The terms of spin 2 of g⁸ with a reversed quadrupole force: a test of Hund's first rule by pair counting

Eight electrons occupy the 18 states of one l = 4 shell, without spin–orbit coupling. With n_λ the number of pairs of orbital angular momentum λ,
H = 79 n₀ − 100 n₁ − 46 n₂ − 53 n₃ + 23 n₄ + 31 n₅ + 72 n₆ − 2 n₇ − 38 n₈,
scaled and rounded from Coulomb repulsion on a sphere's surface, with the monopole part dropped and the quadrupole part reversed. Bound E, the lowest of the 198 terms of spin 2, and compare it with the term that Hund's rules pick.

Bounds are rounded outwards (lower ones down, upper ones up), and the certificate's collected terms down. Gaps and percentages come from the printed numbers.

Hund's term ⁹G occurs once and contains the determinant with m = 4, 3, 2, 1, 0, −1, −2, −3 up. That has n₁ = 7/3, n₃ = 49/9, n₅ = 77/9 and n₇ = 35/3, so E(⁹G) = −280. Likewise m = 4, 3, 2, 1, 0, −1 up and m = 4, 3 down is a ⁵V state with n₁ = 1, n₂ = 3/22, n₃ ≈ 2.79, n₄ ≈ 0.843, n₅ ≈ 5.77, n₆ = 25/11, n₇ ≈ 11.43 and n₈ ≈ 3.75, so, from the unrounded numbers, E ≤ −57.6.

Minimizing ⟨H⟩ over mean n_λ ≥ 0, under conditions that every state obeys, bounds E from below. Of the 28 pairs, spin 2 makes Y = n₁ + n₃ + n₅ + n₇ = S(S + 1)/2 + 3·8·6/8 = 21 triplets. So E ≥ −2422.0, at n₁ = 21 and n₂ = 7. The squares of the charge and spin multipoles of rank k ≤ 8 can't be negative: G_k = 8 + 2 Σ R_k n_λ ≥ 0 and G′_k = 24 + 2 (Σ_(λ odd) − 3 Σ_(λ even)) R_k n_λ ≥ 0, with the 6j symbol R_k = 9(−1)^λ{4 4 λ; 4 4 k}. With v particles unpaired (the seniority), the quasi-spin Casimir gives n₀ = (8 − v)(12 − v)/36. The levels divide into 12 with v = 4, 70 with v = 6 and 116 with v = 8, so n₀ ≤ 8/9.

Each step imposes the violated condition that raises the bound most. Only the closest runners-up are named, and bounds come from the unrounded minima.
1. G₁ = 8 − (20 n₀ + 19 n₁ + 17 n₂ + 14 n₃ + 10 n₄ + 5 n₅ − n₆ − 8 n₇ − 16 n₈)/10 is −43.8 there. Imposing G₁ ≥ 0 gives E ≥ −1614.7, at n₁ = 40/3, n₇ = 23/3 and n₈ = 7. In its place, G₈ (which was −18) would give −1626.2, G₃ (which was −24) would give −1923.9 and G′₈ (which was −31) would give −1952.4.
2. G₈ = 8 + (24310 n₀ − 19448 n₁ + 12376 n₂ − 6188 n₃ + 2380 n₄ − 680 n₅ + 136 n₆ − 17 n₇ + n₈)/12155 is −13.3 there. Imposing G₈ ≥ 0 gives E ≥ −1129.6, at n₂ ≈ 0.189, n₃ ≈ 16.08, n₇ ≈ 4.92 and n₈ ≈ 6.81. In its place, G′₁ (which was −29) would give −1370.8, G₃ (which was −15) would give −1379.1 and G′₃ (which was −13) would give −1406.7.
3. G₄ = 8 + (2002 n₀ + 1001 n₁ − 299 n₂ − 949 n₃ − 467 n₄ + 581 n₅ + 721 n₆ − 784 n₇ + 196 n₈)/1001 is −9.82 there. Imposing G₄ ≥ 0 gives E ≥ −1118.3, at n₁ ≈ 5.31, n₂ ≈ 3.10, n₃ ≈ 5.20, n₇ ≈ 10.49 and n₈ ≈ 3.90. In its place, G′₁ (which was −26) would give −1121.9.
4. G₃ = 8 − (770 n₀ + 539 n₁ + 167 n₂ − 191 n₃ − 365 n₄ − 245 n₅ + 119 n₆ + 392 n₇ − 196 n₈)/385 is −6.89 there. Imposing G₃ ≥ 0 gives E ≥ −1037.6, at n₁ ≈ 4.05, n₂ ≈ 2.20, n₃ ≈ 7.18, n₅ ≈ 1.55, n₇ ≈ 8.22 and n₈ ≈ 4.80.
Now all 17 hold. For a certificate, subtract the conditions with rounded multipliers, collect terms, and give all 28 pairs the lowest coefficient:
H ≥ H − 14.64 G₁ − 63.32 G₈ − 26.49 G₄ − 11.71 G₃ − 91.62 (Y − 21)
≥ 994.740 − 47.920 n₀ − 72.588 n₁ − 72.592 n₂ − 72.584 n₃ + 26.498 n₄ − 72.585 n₅ + 54.366 n₆ − 72.574 n₇ − 72.578 n₈
≥ 994.740 − 28·72.592 ≥ −1037.9. The unrounded certificate, which isn't printed, proves the stronger −1037.6.

The best S = 2 vector in 226 determinants, with n_λ ≈ 0.13, 3.19, 1.48, 5.07, 1.09, 4.89, 0.93, 7.85, 3.37, gives E ≤ −545.9. Its excess of 492.0 over −1037.9 comes from the certificate's terms (multiplier times value in the unrounded state), led by 63.32·2.01 for G₈ (26%), 126.958·0.931 for n₆ (24%), 99.09·1.09 for n₄ (22%), 26.49·3.72 for G₄ (20%) and 11.71·2.73 for G₃ (6%). The linear program (3 ms) leaves a gap of 185% of 265.9, that vector's distance to ⁹G. For O cubic in the fermion operators, O†O + OO† ≥ 0 has no three-body part. These T1 and T2 conditions (0.1 s) raise the bound to −681.9 (gap 51%).
So −401.9 ≤ E − E(⁹G) ≤ −265.9, with the lower bound from the run with T1 and T2, whose own certificate isn't printed. The trial state proves that ⁹G isn't the ground term.

Lower and upper bounds on the lowest term of each spin, measured from ⁹G:
S | how many | linear program | + T1, T2 | at most
4 | 1 | −107.9 | −72.6 | 0.0
3 | 27 | −482.7 | −289.7 | −99.4
2 | 198 | −757.6 | −401.9 | −265.9
1 | 502 | −879.9 | −476.5 | −334.8
0 | 342 | −913.9 | −507.5 | −395.2
⁹G is the only term with S = 4, so that row is exactly 0.
These bounds leave S = 2, 1 or 0 open for the ground state.